Classical Heisenberg spins on the centred rectangular lattice, with J₁, J₂, J₄ and J₆

The infinite centred rectangular lattice consists of the integer points (x, y) with x + y even, with metric R² = x² + 2y². Each site has a classical unit vector S in three dimensions, and H = Σ J Sᵢ·Sⱼ, counting each pair once, with couplings labelled by symmetry class.

class | R² | example | pairs per site
1 | 3 | (0,0) to (1,1) | 2
2 | 4 | (0,0) to (2,0) | 1
4 | 11 | (0,0) to (3,1) | 2
6 | 16 | (0,0) to (4,0) | 1

Bound the ground-state energy per site, E₀, for (J₁, J₂, J₄, J₆) = (−3, 1, 2, −1), (4, 3, 1, 1), (6, −2, −1, 1) and (−10, 4, 1, −1).

Decimal bounds are rounded outwards (lower ones down, upper ones up). Gaps come from the printed bounds.

The Luttinger–Tisza method relaxes |S| = 1 on every site to ⟨|S|²⟩ = 1 on average. The energy is then a quadratic form in Fourier modes, so E₀ ≥ min λ(k), where λ is Λ = ½ Σ J e^(ik·r), summed over the separations r. Here k·r = ux + vy.
Λ = 2J₁ cos u cos v + J₂ cos 2u + 2J₄ cos 3u cos v + J₆ cos 4u

Symmetric points of the zone give:
k₁ = (0°, 0°): 2J₁ + J₂ + 2J₄ + J₆
k₂ = (90°, 90°): J₆ − J₂
k₃ = (0°, 180°): J₂ + J₆ − 2J₁ − 2J₄

For (−3, 1, 2, −1), in terms of each class's mean C = ⟨Sᵢ·Sⱼ⟩, the energy per site is E = −6C₁ + C₂ + 4C₄ − C₆ ≥ −12. A squared sum of the spins a, b, c, … of a cluster is never negative, and averaging it over the cluster's symmetry images constrains these means. Brackets give the classes of its pairs. Elaborate squares can do better than simple ones, but are listed only where they match the best bound from λ.
On the triangle a (0,0), b (2,0), c (1,1) [ac, bc in class 1; ab in 2], L₁ = ⟨|a + b − c|²⟩ = 3 − 4C₁ + 2C₂ ≥ 0.
On the 4-site cluster a (0,0), b (2,0), c (−1,1), d (3,1) [ac, bd in 1; ab in 2; ad, bc in 4; cd in 6], ⟨|b + c − a − d|²⟩ = 4 − 4C₁ − 2C₂ + 4C₄ − 2C₆, so L₂ = 2 − 2C₁ − C₂ + 2C₄ − C₆ ≥ 0. So E + 7 = L₁ + L₂ + 2(1 + C₄) ≥ 0.
In floating point, λ = −2, −2, 2 at the symmetric points. A numerical search suggests the line k = (q, 0). Along it, with t = cos q, λ = −8t⁴ + 16t³ + 10t² − 18t − 2, which is least at t = 1/2. The least found is −7, at k = (60°, 0°).
Coplanar spins at azimuth k·r on the site at r, with k = (60°, 0°), all at polar angle 90° (as whenever none is given), have C = (1/2, −1/2, −1, −1/2) and E = −7. So E₀ = −7. Relative to the size of the upper bound, the gaps were 71% (bonds) and 0 (squares). The lower bound used only ⟨|S|²⟩ = 1, so it holds for every mode. The uniform mode has eigenvalue −2, so at magnetization M, E ≥ −7 + 5M², and a field h ≥ 10, which adds −hM, saturates the spins.

For (4, 3, 1, 1), E = 8C₁ + 3C₂ + 2C₄ + C₆ ≥ −14.
On the sites of L₁, ⟨|a + b + 2c|²⟩ = 6 + 8C₁ + 2C₂, so L₃ = 3 + 4C₁ + C₂ ≥ 0.
On the parallelogram a (0,0), b (2,0), c (−1,1), d (1,1) [ac, ad, bd in 1; ab, cd in 2; bc in 4], ⟨|a + b + c + d|²⟩ = 4 + 6C₁ + 4C₂ + 2C₄, so L₄ = 2 + 3C₁ + 2C₂ + C₄ ≥ 0.
On the sites of L₂, ⟨|a + b + c + d|²⟩ = 4 + 4C₁ + 2C₂ + 4C₄ + 2C₆, so L₅ = 2 + 2C₁ + C₂ + 2C₄ + C₆ ≥ 0.
On (0,0), (4,0), (1,1) [ac in 1; bc in 4; ab in 6], ⟨|2a + b + c|²⟩ = 6 + 4C₁ + 2C₄ + 4C₆, so L₆ = 3 + 2C₁ + C₄ + 2C₆ ≥ 0. So E + 58/9 = (10/9)L₃ + (2/3)L₄ + (5/9)L₅ + (2/9)L₆ ≥ 0.
Here λ = 14, −2, −6 at the symmetric points. A numerical search suggests the line k = (q, 180°). Along it, with t = cos q, λ = 8t⁴ − 8t³ − 2t² − 2t − 2, which is least at t = 0.9506. The least found is −6.0480, at k = (18.1°, 180°). A grid of N steps along each reciprocal period misses at most B(2π/N)²/8, where B sums bounds on Λ's second derivatives in those phases. With B = 32, the grids N = 8, 64, 8192 (refined only where needed, in interval arithmetic) have the least λ = −6, −6.0472, −6.04796, and so prove E₀ ≥ −8.5, −6.086, −6.0480.
Coplanar spins with k = (18.1°, 180°) have C = (−0.95052, 0.80696, −0.58354, 0.30237) and E ≤ −6.0479. So −6.0480 ≤ E₀ ≤ −6.0479. The gaps were 131% (bonds), 6.6% (squares) and 0.0017% (Luttinger–Tisza, all from the grid and rounding).

For (6, −2, −1, 1), E = 12C₁ − 2C₂ − 2C₄ + C₆ ≥ −17.
On the sites of L₄, ⟨|a − b + c − d|²⟩ = 4 + 2C₁ − 4C₂ − 2C₄, so L₇ = 2 + C₁ − 2C₂ − C₄ ≥ 0.
On (−2,0), (0,0), (2,0) [ab, bc in 2; ac in 6], L₈ = ⟨|a − b + c|²⟩ = 3 − 4C₂ + 2C₆ ≥ 0.
On (−2,0), (0,0), (1,1) [bc in 1; ab in 2; ac in 4], L₉ = ⟨|b + c − a|²⟩ = 3 + 2C₁ − 2C₂ − 2C₄ ≥ 0. So E + 49/4 = (5/2)L₃ + (1/2)L₇ + (1/2)L₈ + (3/4)L₉ ≥ 0.
Here λ = 9, 3, −11 at the symmetric points. A numerical search suggests the line k = (q, 180°). Along it, with t = cos q, λ = 8t⁴ + 8t³ − 12t² − 18t + 3, which is least at t = 0.8660. The least found is −11.8923, at k = (30°, 180°). With B = 34, the grids N = 8, 64, 8192 have the least λ = −11, −11.8808, −11.8923, and so prove E₀ ≥ −13.7, −11.922, −11.8924.
Coplanar spins with k = (30°, 180°) have C = (−0.86603, 1/2, 0, −1/2) and E ≤ −11.8923. So −11.8924 ≤ E₀ ≤ −11.8923. The gaps were 43% (bonds), 3.0% (squares) and 0.00084% (Luttinger–Tisza, all from the grid and rounding).

For (−10, 4, 1, −1), E = −20C₁ + 4C₂ + 2C₄ − C₆ ≥ −27.
On the sites of L₁, ⟨|a + b − 2c|²⟩ = 6 − 8C₁ + 2C₂, so L₁₀ = 3 − 4C₁ + C₂ ≥ 0.
On the sites of L₄, ⟨|2a + b − c − 2d|²⟩ = 10 − 16C₁ + 8C₂ − 2C₄, so L₁₁ = 5 − 8C₁ + 4C₂ − C₄ ≥ 0.
On the sites of L₂, ⟨|3b + c − 2a − 2d|²⟩ = 18 − 16C₁ − 12C₂ + 14C₄ − 4C₆, so L₁₂ = 9 − 8C₁ − 6C₂ + 7C₄ − 2C₆ ≥ 0. So E + 15 = L₁₀ + (3/2)L₁₁ + (1/2)L₁₂ ≥ 0.
Here λ = −15, −5, 21 at the symmetric points. The least found is −15, at k₁.
Collinear spins with k = (0°, 0°) have C = (1, 1, 1, 1) and E = −15. So E₀ = −15. The gaps were 80% (bonds) and 0 (squares).